Testing a local energy with a kink for a quartic-plus-sextic potential on the line

(a) A particle on the line has H = −d²/dx² + V with V = x⁶/2 − x⁴ (ħ²/2m = 1). E₀ is its lowest energy. It is claimed that ξ = exp(|x|/2 − 3x²/10 − |x|³/10) has Hξ/ξ ≥ C = 11/40 for x ≠ 0, and hence that E₀ ≥ C. Check the argument and its conclusion.
(b) As in (a), with V = x⁶/2 − 2x⁴, ξ = exp(|x|/2 + 11x²/12 − |x|³/2) and C = −25/12.

Bounds are rounded outwards (lower ones down, upper ones up). Gaps and percentages come from the rounded numbers as printed.

(a) The ground state has no node, so work among even states. By symmetry all formulas are written for x > 0.

With W = −ξ′/ξ = 3x²/10 + 3x/5 − 1/2 and U = V + W′ − W²,
  W′ = 3x/5 + 3/5 and W² = 9x⁴/100 + 9x³/25 + 3x²/50 − 3x/5 + 1/4
  U = x⁶/2 − 109x⁴/100 − 9x³/25 − 3x²/50 + 6x/5 + 7/20
  U − 11/40 = (x − 5/4)²(x⁴/2 + 5x³/4 + 1003x²/800 + 657x/800 + 437/12800) + 11x/5120 + 887/40960 ≥ 0
so the premise is right. But W jumps from 1/2 to −1/2 at the origin, which adds −δ(x) to U. The argument proves only H + δ(x) ≥ 11/40.

For real W(x), integrating ‖ψ′ + Wψ‖² by parts gives H = A†A + U, with A = d/dx + W and U = V + W′ − W² (W(0) = 0 leaves no boundary term). As A†A ≥ 0, E₀ ≥ inf U, and a number lies under U if the difference can be written with no negative term. With W = bx³ + ax, U = (1/2 − b²)x⁶ − (2ab + 1)x⁴ + (3b − a²)x² + a, and inf U is largest near a = 0.296 and b = 0.366. For W = 3x³/8 + 23x/80,
  W′ = 9x²/8 + 23/80 and W² = 9x⁶/64 + 69x⁴/320 + 529x²/6400
  U = 23x⁶/64 − 389x⁴/320 + 6671x²/6400 + 23/80
  U − 23/80 = 23x⁶/64 − 389x⁴/320 + 6671x²/6400 = (23/64)x²(x² − 389/230)² + 33x²/2300 ≥ 0
so E₀ ≥ 23/80 > 0.287. That exceeds C, so the conclusion happens to be true.

Upper bound. The mean energy of any trial state is at least E₀. The state ψ = e^(−ax²/2) has ⟨xⁿ⁺²⟩/⟨xⁿ⟩ = (n + 1)/(2a), and kinetic energy a/2. So ⟨H⟩ = a/2 + 15/(16a³) − 3/(4a²), which has a minimum near a = 1.20, and a = 1 gives E₀ ≤ 1/2 + 15/16 − 3/4 = 11/16 < 0.688.

A more flexible state does better. Take ψ = (1 + x²)φ with φ = e^(−x²), so that ψ′/φ = −2x³. Averaging over the normalized φ², ⟨xⁿ⁺²⟩/⟨xⁿ⟩ = (n + 1)/4, so ⟨x²⟩ = 1/4, ⟨x⁴⟩ = 3/16, ⟨x⁶⟩ = 15/64 and ⟨x¹⁰⟩ = 945/1024. Then
  norm = ⟨x⁴ + 2x² + 1⟩ = 3/16 + 1/2 + 1 = 27/16
  kinetic = ⟨4x⁶⟩ = 15/16
  potential = ⟨x¹⁰/2 − 3x⁶/2 − x⁴⟩ = 945/2048 − 45/128 − 3/16 = −159/2048
and E₀ ≤ (15/16 − 159/2048)/(27/16) = 587/1152 < 0.510.

So 0.287 ≤ E₀ ≤ 0.510, a gap of 21% of the zero-point energy (1.07). Numerically (uncertified) E₀ ≈ 0.4758. On the same scale the lower bound misses it by 18%, and the upper bounds 0.688 and 0.510 by 20% and 3.2%. C = 0.275 lies below the numerical E₀ by 19% of that scale.

(b) With W = −ξ′/ξ = 3x²/2 − 11x/6 − 1/2 and U = V + W′ − W²,
  W′ = 3x − 11/6 and W² = 9x⁴/4 − 11x³/2 + 67x²/36 + 11x/6 + 1/4
  U = x⁶/2 − 17x⁴/4 + 11x³/2 − 67x²/36 + 7x/6 − 25/12
  U + 25/12 = x⁶/2 − 17x⁴/4 + 11x³/2 − 67x²/36 + 7x/6 = x(x − 5/3)²[(x − 1/3)²(x/2 + 2) + 43x/36 + 26/423] + (392/1269)x(x − 31/28)² ≥ 0
so the premise is right. But W jumps from 1/2 to −1/2 at the origin, which adds −δ(x) to U. The argument proves only H + δ(x) ≥ −25/12.

With W = bx³ + ax, U = (1/2 − b²)x⁶ − (2ab + 2)x⁴ + (3b − a²)x² + a, and inf U is largest near a = −1.30 and b = 0.675. For W = 2x³/3 − 4x/3,
  W′ = 2x² − 4/3 and W² = 4x⁶/9 − 16x⁴/9 + 16x²/9
  U = x⁶/18 − 2x⁴/9 + 2x²/9 − 4/3
  U + 4/3 = x⁶/18 − 2x⁴/9 + 2x²/9 = (1/18)x²(x² − 2)² ≥ 0
so E₀ ≥ −4/3 > −1.34. That exceeds C, so the conclusion happens to be true.

Upper bound. The state ψ = e^(−ax²/2) has ⟨xⁿ⁺²⟩/⟨xⁿ⟩ = (n + 1)/(2a), and kinetic energy a/2. So ⟨H⟩ = a/2 + 15/(16a³) − 3/(2a²), which has a minimum near a = 0.850, and a = 1 gives E₀ ≤ 1/2 + 15/16 − 3/2 = −1/16 < −0.06.

A more flexible state does better. Take ψ = (1 + 5x²/2)φ with φ = e^(−3x²/4), so that ψ′/φ = 7x/2 − 15x³/4. Averaging over the normalized φ², ⟨xⁿ⁺²⟩/⟨xⁿ⟩ = (n + 1)/3, so ⟨x²⟩ = 1/3, ⟨x⁴⟩ = 1/3, ⟨x⁶⟩ = 5/9, ⟨x⁸⟩ = 35/27 and ⟨x¹⁰⟩ = 35/9. Then
  norm = ⟨25x⁴/4 + 5x² + 1⟩ = 25/12 + 5/3 + 1 = 19/4
  kinetic = ⟨225x⁶/16 − 105x⁴/4 + 49x²/4⟩ = 125/16 − 35/4 + 49/12 = 151/48
  potential = ⟨25x¹⁰/8 − 10x⁸ − 19x⁶/2 − 2x⁴⟩ = 875/72 − 350/27 − 95/18 − 2/3 = −1459/216
and E₀ ≤ (151/48 − 1459/216)/(19/4) = −1559/2052 < −0.75.

So −1.34 ≤ E₀ ≤ −0.75, a gap of 17% of the zero-point energy (3.52). Numerically (uncertified) E₀ ≈ −1.217. On the same scale the lower bound misses it by 3.5%, and the upper bounds −0.06 and −0.75 by 33% and 13%. C ≈ −2.083 lies below the numerical E₀ by 25% of that scale.